Density-matrix bounds for FSiP as the Si–F bond stretches, (10e, 9o)

The model geometry is linear, with these bond lengths in Å: Si–F 1.60; Si–P 1.95. From there Si–F is set to r = 1.4, 1.6, 1.9, 2.3, 2.7, 3.2 and 4 Å, the pieces moving rigidly. At each point H is the Coulomb Hamiltonian of 10 electrons in the 9 natural orbitals of a ¹A₁ CASSCF/cc-pVDZ solution, with 14 inner orbitals (8 a₁, 3 b₁, 3 b₂) kept full. This finite model is defined by its integrals in double precision, and its lower bounds say nothing about the continuum.

Orbitals at 1.6 Å (C2v labels; main atomic weights; outer means beyond the valence shells):
1 (a₁): σ(Si–P); P 3s 70%, Si 3s 13%
2 (a₁): σ(Si–F); F 2p 74%, Si 3p 11%
3 (a₁): σ(Si–P); P 3p 47%, Si 3s 33%
4 (b₁), 5 (b₂): π(Si–P); P 3p 61%, Si 3p 36%
6 (b₁), 7 (b₂): π*(Si–P); Si 3p 55%, P 3p 38%
8 (a₁): σ*(Si–P); Si 3s 44%, P 3p 40%
9 (a₁): partly outer σ

E(r) is H's lowest singlet eigenvalue, in millihartree (mEh) from −729.067 hartree. The correlation energy will mean its depth below the restricted Hartree–Fock solution of H that is reached from Φ, the closed-shell determinant of these orbitals with most weight in that state. How do the lower bounds hold up along this path, and do MP2 or coupled cluster fall below them?

Energy bounds are rounded outwards (lower ones down, upper ones up), and MP2, CCSD and CCSD(T) energies towards E. The bounds' gaps, and the percentages that follow, come from the printed numbers.

⟨H⟩ is linear in the one- and two-electron density matrices (the moments), so its minimum under conditions that every state obeys is a lower bound, here certified in interval arithmetic. The minimizing moments are called the optimum. With annihilators a, occupations n = a†a and their total N, ⟨B†B⟩ ≥ 0 for any linear combination B of monomials aa (D), a†a† (Q) or a†a (G). For aaa (T1) or a†aa (T2), the three-electron terms cancel in ⟨B†B + BB†⟩ ≥ 0. The moments are spin-invariant, and obey the sum rules ⟨X(N − 10)⟩ = ⟨XS_z⟩ = 0 for X = 1 or a†a.

Full CI gives the trial state Ψ (¹A₁), which is numerically exact, so the gaps below are the lower bounds' own slack.
r | natural occupations | weight of Φ | correlation energy | E ≤
1.4 Å | 1.99 1.99 1.94 1.93 1.93 0.07 0.07 0.05 0.01 | 0.90 | 99.4 | −56.714
1.6 Å | 1.99 1.99 1.94 1.93 1.93 0.08 0.08 0.06 0.01 | 0.89 | 107 | −108.118
1.9 Å | 1.99 1.96 1.93 1.92 1.92 0.09 0.09 0.08 0.02 | 0.87 | 122 | −83.543
2.3 Å | 1.99 1.94 1.92 1.92 1.84 0.19 0.09 0.09 0.03 | 0.81 | 151 | −23.707
2.7 Å | 1.99 1.94 1.92 1.92 1.58 0.45 0.09 0.09 0.03 | 0.70 | 198 | 10.159
3.2 Å | 1.99 1.94 1.92 1.92 1.28 0.74 0.09 0.09 0.03 | 0.56 | 258 | 23.51
4 Å | 1.99 1.94 1.92 1.92 1.09 0.94 0.09 0.09 0.03 | 0.46 | 316 | 26.86

Lower bounds, with each gap as a share of the correlation energy:
r | DQ | DQG | DQG+T1 | DQG+T1+T2
1.4 Å | −487 (433%) | −69.36 (13%) | −63.04 (6.4%) | −57.476 (0.77%)
1.6 Å | −604 (463%) | −122.34 (13%) | −115.39 (6.8%) | −109.000 (0.82%)
1.9 Å | −748 (545%) | −101.17 (14%) | −92.66 (7.5%) | −84.636 (0.90%)
2.3 Å | −837 (539%) | −47.6 (16%) | −36.08 (8.2%) | −25.202 (0.99%)
2.7 Å | −864 (441%) | −20.0 (15%) | −5.52 (7.9%) | 8.222 (0.98%)
3.2 Å | −866 (345%) | −11.5 (14%) | 5.56 (7.0%) | 21.38 (0.83%)
4 Å | −850 (277%) | −9.6 (12%) | 8.13 (5.9%) | 24.70 (0.68%)
mean seconds | 0.1 | 0.2 | 0.4 | 3.6

Next is the DQG optimum, uncertified. An eigenvalue is the least value of a condition's mean square over B with coefficients of norm 1 (– if above −10⁻⁵). At 2.7 Å, 3.2 Å and 4 Å another singlet is so close that the optimum may resemble a mixture of states.
r | DQG gap | largest difference from Ψ's occupations | T1 eigenvalue | T2 eigenvalue | gap closed by T1
1.4 Å | 12.646 | 0.014 | −0.013 | −0.019 | 50%
1.6 Å | 14.222 | 0.016 | −0.014 | −0.020 | 49%
1.9 Å | 17.627 | 0.030 | −0.017 | −0.023 | 48%
2.3 Å | 23.893 | 0.071 | −0.024 | −0.028 | 48%
2.7 Å | 30.159 | 0.12 | −0.032 | −0.036 | 48%
3.2 Å | 35.01 | 0.18 | −0.039 | −0.043 | 49%
4 Å | 36.46 | 0.17 | −0.041 | −0.045 | 49%

At 1.6 Å, Ψ has the leading weights |222220000⟩ 0.890, |222111100⟩ 0.017, |222022000⟩ 0.015 (digits are occupations of that point's natural orbitals, in order). The DQG optimum violates T1, for example on orbitals 3 [σ(Si–P)], 4 [π(Si–P)] and 6 [π*(Si–P)]. Take B₁ = a₆↑a₃↓a₃↑ and B₂ = a₆↑a₄↓a₄↑ (braces are anticommutators).
rounded mean of | Ψ | DQG
{B₁†, B₁} = n₃↑n₃↓n₆↑ + (1−n₃↑)(1−n₃↓)(1−n₆↑) = 1 − n₃↑ − n₃↓ − n₆↑ + n₃↑n₃↓ + n₃↑n₆↑ + n₃↓n₆↑ | 0.036 | 0.039
{B₂†, B₂} = n₄↑n₄↓n₆↑ + (1−n₄↑)(1−n₄↓)(1−n₆↑) | 0.006 | 0.000
{B₁†, B₂} = [n₆↑ + (1−n₆↑)]a†₃↑a†₃↓a₄↓a₄↑ = a†₃↑a†₃↓a₄↓a₄↑ | 0.011 | 0.015
In the last column B₂ has a mean square of about zero, which by Cauchy–Schwarz leaves no room for such a cross term. For B = B₁ − 2B₂, ⟨B†B + BB†⟩ = 0.039 + 4×0.000 − 4×0.015 = −0.021, against 0.016 in Ψ. Alone, this 2×2 block gives E ≥ −122.30, closing 0.3% of the gap.

That optimum also violates T2, for example on orbitals 5 [π(Si–P)] and 6, 7 [π*(Si–P)]. Take B₁ = a†₆↓a₇↑a₅↓ and B₂ = a†₆↑a₇↑a₅↑.
rounded mean of | Ψ | DQG
{B₁†, B₁} = n₅↓(1−n₆↓)n₇↑ + (1−n₅↓)n₆↓(1−n₇↑) = n₆↓ − n₅↓n₆↓ + n₅↓n₇↑ − n₆↓n₇↑ | 0.0144 | 0.0036
{B₂†, B₂} = n₅↑(1−n₆↑)n₇↑ + (1−n₅↑)n₆↑(1−n₇↑) | 0.0091 | 0.0022
{B₁†, B₂} = −[n₇↑ + (1−n₇↑)]a†₅↓a†₆↑a₆↓a₅↑ = −a†₅↓a†₆↑a₆↓a₅↑ | −0.0029 | −0.0063
In the last column the cross term's size exceeds the Cauchy–Schwarz limit √(0.0036×0.0022) = 0.0028. For B = B₁ + B₂, ⟨B†B + BB†⟩ = 0.0036 + 0.0022 − 2×0.0063 = −0.0068, against 0.0177 in Ψ. Alone, this 2×2 block gives E ≥ −122.30, closing 0.3% of the gap.

At 4 Å, where the DQG gap is largest in mEh, Ψ has the leading weights |222220000⟩ 0.463, |222202000⟩ 0.396, |222211000⟩ 0.022. The DQG optimum violates T2, for example on orbitals 4 [π(Si–P)] and 7, 8 [π*(Si–P)]. For B = a†₇↑a₈↑a₄↑, {B†, B} = n₄↑(1−n₇↑)n₈↑ + (1−n₄↑)n₇↑(1−n₈↑) = n₇↑ − n₄↑n₇↑ + n₄↑n₈↑ − n₇↑n₈↑ has the mean 0.010 in Ψ, but −0.018 in that optimum. Alone, this inequality gives E ≥ −8.9, closing 1.9% of the gap.

That optimum also violates T1, for example on orbitals 4 [π(Si–P)] and 8 [π*(Si–P)]. For B = a₈↑a₄↓a₄↑, {B†, B} = n₄↑n₄↓n₈↑ + (1−n₄↑)(1−n₄↓)(1−n₈↑) = 1 − n₄↑ − n₄↓ − n₈↑ + n₄↑n₄↓ + n₄↑n₈↑ + n₄↓n₈↑ has the mean 0.005 in Ψ, but −0.021 in that optimum. Alone, this inequality gives E ≥ −9.1, closing 1.4% of the gap.

MP2, CCSD (iterated from the CISD amplitudes) and CCSD(T) are floating-point values for the same H, on the restricted Hartree–Fock solution that Φ relaxes to. A value below a lower bound is marked with the first rung that shows it. Unmarked values lie above E.
r | HOMO–LUMO gap (hartree) | MP2 | CCSD | CCSD(T)
1.4 Å | 0.48 | −41.5 | −54.7 | −55.66
1.6 Å | 0.47 | −91.0 | −105.8 | −106.93
1.9 Å | 0.42 | −62.4 | −80.6 | −82.14
2.3 Å | 0.35 | 9.6 | −18.9 | −21.98
2.7 Å | 0.29 | 65.4 | 18.8 | 11.22
3.2 Å | 0.23 | 93.3 | 36.4 | 19.9 < DQG+T1+T2
4 Å | 0.15 | 62.3 | 42.5 | 15.0 < DQG+T1+T2
CCSD(T) is below this H's exact energy at 3.2 Å and 4 Å, at 4 Å by at least 24.70 − 15.0 = 9.7 mEh (3.1% of the correlation energy).

One point's lower bound and another's upper bound enclose E(4 Å) − E(1.6 Å), which the trial energies put at 134.978.
conditions | at least | at most | width over that
DQG | −9.6 − (−108.118) = 98.518 | 26.86 − (−122.34) = 149.2 | 38%
DQG+T1 | 8.13 − (−108.118) = 116.248 | 26.86 − (−115.39) = 142.25 | 19%
DQG+T1+T2 | 24.70 − (−108.118) = 132.818 | 26.86 − (−109.000) = 135.86 | 2.3%
DQG proves that 1.6 Å is the lowest of these points in this orbital space, whereas DQ cannot rule out 1.4 Å, 1.9 Å, 2.3 Å, 2.7 Å, 3.2 Å or 4 Å.